Choosing moments to bound the energy of a 12-site piece of the triangular lattice in the Hubbard model

The sites, with one orbital each, lie on a triangular grid:

                     1
   2   3   4   5   6   7
 8   9      10  11
          12

The 17 nearest-neighbour bonds are 2–3–4–5–6–7, 8–9, 10–11, 1–6, 1–7, 2–8, 2–9, 3–9, 4–10, 5–10, 5–11, 6–11 and 10–12. The Hamiltonian is H = −Σ tᵢⱼhᵢⱼ + U Σ nᵢ↑nᵢ↓, where hᵢⱼ = Σσ (c†ᵢσ cⱼσ + h.c.) hops along a bond. The hopping tᵢⱼ is 0.3 on 1–7, and 1 on the other bonds, with U = 4.

E₀ is the lowest energy of this finite lattice model with 12 electrons. Which of 11 families of constraints raise a lower bound on it most cheaply?

Bounds are rounded outwards (lower ones down, upper ones up). Unless stated otherwise, gaps and percentages come from the printed numbers.

The one-electron levels are −3.1730, −2.5954, −1.5627, −0.5662, −0.3005, 0.3000, 0.3907, 1, 1.0737, 1.3785, 1.9696 and 2.0852, so 12 free electrons close a shell below a gap of 0.0907, at a total of −15.80. With the interaction, the best determinant found, with Sᶻ = 1, gives E₀ ≤ −5.991, and a Lanczos vector of spin 1 over 853,776 determinants gives E₀ ≤ −7.098. Their difference, 1.107, serves as the correlation energy.

A ground state makes the matrix ⟨A†B⟩ positive semidefinite for A, B in any list of operators, and has ⟨A†(Σnᵢ − 12)⟩ = 0, so the least ⟨H⟩ under these conditions is a lower bound. The first list has 1, cᵢσ, nᵢ, nᵢ↑nᵢ↓, cᵢ↑cᵢ↓, the spins Sᵢ and their adjoints. Averaging over spin rotations and the four permutations of the sites that preserve H leaves 347 unknown moments, and the bound is −15.047. No state has the optimal moments found. They make site 10 empty, single and double with probabilities p₀ = 0.000, p₁ = 1.000 and p₂ = 0.000, for which Cauchy–Schwarz limits √(⟨h₄,₁₀⟩² + ⟨h₅,₁₀⟩² + ⟨h₁₀,₁₁⟩² + ⟨h₁₀,₁₂⟩²) to √(8p₁)(√p₀ + √p₂) = 0.00, yet they have √(0.733² + 0.508² + 0.550² + 1.649²) = 1.95.

At site 2 the equations of motion are
  [c₂↑, H] = −c₃↑ − c₈↑ − c₉↑ + 4n₂↓c₂↑,
  [n₂↓c₂↑, H] = 4n₂↓c₂↑ − (n₂↓c₃↑ − S⁻₂c₃↓ + c†₃↓c₂↑c₂↓) − (n₂↓c₈↑ − S⁻₂c₈↓ + c†₈↓c₂↑c₂↓) − (n₂↓c₉↑ − S⁻₂c₉↓ + c†₉↓c₂↑c₂↓).
They suggest some of these 11 candidates, each taken together with adjoints, spin-rotated images and i ↔ j:
- Hubbard operators: nᵢ↓cᵢ↑ on the 12 sites
- bond hops: c†ᵢσ cⱼσ′ on the 17 bonds
- bond pairs: cᵢσ cⱼσ′ on the 17 bonds
- spin-dressed electrons: Sᶻᵢcⱼ↑ + S⁻ᵢcⱼ↓ on the 17 bonds
- charge-dressed electrons: nᵢcⱼ↑ on the 17 bonds
- pair-dressed holes: c†ⱼ↓cᵢ↑cᵢ↓ on the 17 bonds
- electron triples: cᵢ↑cᵢ↓cⱼ↑ on the 17 bonds
- spin-dressed Hubbard operators: Sᶻᵢ(nⱼ↓ − ½)cⱼ↑ + S⁻ᵢ(nⱼ↑ − ½)cⱼ↓ on the 17 bonds
- distant charge dressings: nᵢcₖ↑ on the 15 pairs i, k two bonds apart
- distant hops: c†ᵢσ cₖσ′ on the 15 pairs i, k two bonds apart
- two-site density matrices: ρ ⪰ 0 on the 17 bonds

Each round tries every candidate left. The table gives the share of the remaining gap that it closes, and in brackets the moments that it adds. Of those that close at least 2% and a third of the round's largest share, the best per added moment is kept. A row ends when its family is kept, and too large means over 3500 moments. Nothing tried in round 6 reaches 2%, so we stop there. Figures for sets whose bounds aren't printed use unrounded values.

candidate | round 1 | round 2 | round 3 | round 4 | round 5 | round 6
Hubbard operators | 75% (139) | 66% (99)
bond hops | 76% (649) | 67% (623) | 22% (623) | 5% (551) | 3% (551) | too large
bond pairs | 47% (311) | 29% (285) | 1% (285) | <0.1% (256) | 0% (256) | 0.1% (206)
spin-dressed electrons | 0% (562) | 29% (522) | 61% (711)
charge-dressed electrons | 54% (549) | 30% (509) | 14% (698) | 12% (1126) | too large | too large
pair-dressed holes | 40% (522) | 8% (496) | 10% (712) | 13% (1138) | too large | too large
electron triples | 0% (432) | 4% (404) | 1% (404) | 0.3% (375) | <0.1% (375) | 0.3% (361)
spin-dressed Hubbard operators | 0% (618) | 8% (578) | 29% (711) | 26% (1093)
distant charge dressings | 7% (486) | 3% (486) | 2% (642) | 3% (1162) | too large | too large
distant hops | 5% (568) | 16% (568) | 1% (544) | 6% (480) | 4% (480)
two-site density matrices | 37% (40)

round | added | moments | largest block | seconds for the kept set | E₀ ≥ | gap/correlation energy
1 | two-site density matrices | 387 | 20 | 0.3 | −12.138 | 455%
2 | Hubbard operators | 486 | 20 | 0.3 | −8.813 | 155%
3 | spin-dressed electrons | 1197 | 46 | 1.2 | −7.775 | 61%
4 | spin-dressed Hubbard operators | 2290 | 72 | 5.1 | −7.600 | 45%
5 | distant hops | 2770 | 72 | 7.0 | −7.578 | 43%

The spin-dressed electrons work together with the two-site density matrices: they raise the bound by under 0.001 in round 1, but by 1.463 in round 2. Once the Hubbard operators are in, the gain from bond hops falls from 3.356 to 0.378. Leaving one family out of the final set multiplies its gap by 1.05 (two-site density matrices), 6.1 (Hubbard operators), 2.5 (spin-dressed electrons), 1.32 (spin-dressed Hubbard operators) and 1.05 (distant hops).

Here are some uncertified moments of the optima found, beside the symmetry-averaged trial state's. Some spin correlations are left out.

moment | round 1 | round 2 | round 5 | trial state
⟨n₁⟩ | 1.014 | 1.010 | 1.035 | 1.038
⟨n₂⟩ | 0.988 | 0.966 | 0.970 | 1.048
⟨n₃⟩ | 1.004 | 1.016 | 1.000 | 0.970
⟨n₄⟩ | 1.009 | 1.023 | 1.015 | 0.975
⟨n₅⟩ | 0.985 | 0.962 | 0.941 | 0.933
⟨n₆⟩ | 0.990 | 0.997 | 1.002 | 0.994
⟨n₈⟩ | 1.007 | 1.033 | 0.996 | 0.947
⟨n₁↑n₁↓⟩ | 0.057 | 0.056 | 0.077 | 0.082
⟨n₂↑n₂↓⟩ | 0.047 | 0.079 | 0.092 | 0.103
⟨n₃↑n₃↓⟩ | 0.052 | 0.102 | 0.116 | 0.098
⟨n₄↑n₄↓⟩ | 0.054 | 0.111 | 0.129 | 0.104
⟨n₅↑n₅↓⟩ | 0.042 | 0.084 | 0.102 | 0.098
⟨n₆↑n₆↓⟩ | 0.053 | 0.115 | 0.138 | 0.132
⟨n₈↑n₈↓⟩ | 0.057 | 0.078 | 0.077 | 0.064
⟨h₁₆⟩ | 1.024 | 0.912 | 0.946 | 0.979
⟨h₁₇⟩ | 0.305 | 0.310 | 0.093 | 0.076
⟨h₂₃⟩ | 0.912 | 0.764 | 0.698 | 0.694
⟨h₂₈⟩ | 0.928 | 0.785 | 0.788 | 0.886
⟨h₂₉⟩ | 0.626 | 0.766 | 0.631 | 0.095
⟨h₃₄⟩ | 1.152 | 0.946 | 1.046 | 0.993
⟨h₄₅⟩ | 1.004 | 0.849 | 0.871 | 0.821
⟨S₁·S₆⟩ | – | – | −0.297 | −0.317
⟨S₁·S₇⟩ | – | – | 0.181 | 0.190
⟨S₂·S₃⟩ | – | – | −0.181 | −0.241
⟨S₂·S₈⟩ | – | – | −0.305 | −0.362
⟨S₂·S₉⟩ | – | – | −0.086 | 0.175
⟨S₃·S₄⟩ | – | – | −0.321 | −0.310

With the multipliers checked in interval arithmetic, the families kept give −7.578 ≤ E₀ ≤ −7.098. For other values of U, here is the bracket with the first list and Hubbard operators, and the share of it that one more family closes.

U | −8 | −2 | 1 | 2 | 8 | 16
E₀ ≤ | −52.781 | −23.310 | −12.927 | −10.539 | −4.137 | −2.189
E₀ ≥ | −54.333 | −23.877 | −13.298 | −11.520 | −6.287 | −3.708
bond hops | 11% | 16% | 20% | 26% | 24% | 21%
bond pairs | 0% | 0% | 0% | 6% | 6% | 7%
spin-dressed electrons | 18% | 34% | 60% | 67% | 75% | 81%
charge-dressed electrons | 46% | 37% | 32% | 27% | 20% | 17%
pair-dressed holes | 26% | 24% | 15% | 15% | 8% | 6%
electron triples | 0% | 0% | 0% | 0% | 0% | 0%
spin-dressed Hubbard operators | 17% | 21% | 20% | 21% | 40% | 71%
distant charge dressings | 4% | 12% | 7% | 3% | 1% | 0.1%
distant hops | 0% | 0% | 0% | 0% | 0% | 0%
two-site density matrices | 14% | 16% | 17% | 20% | 17% | 20%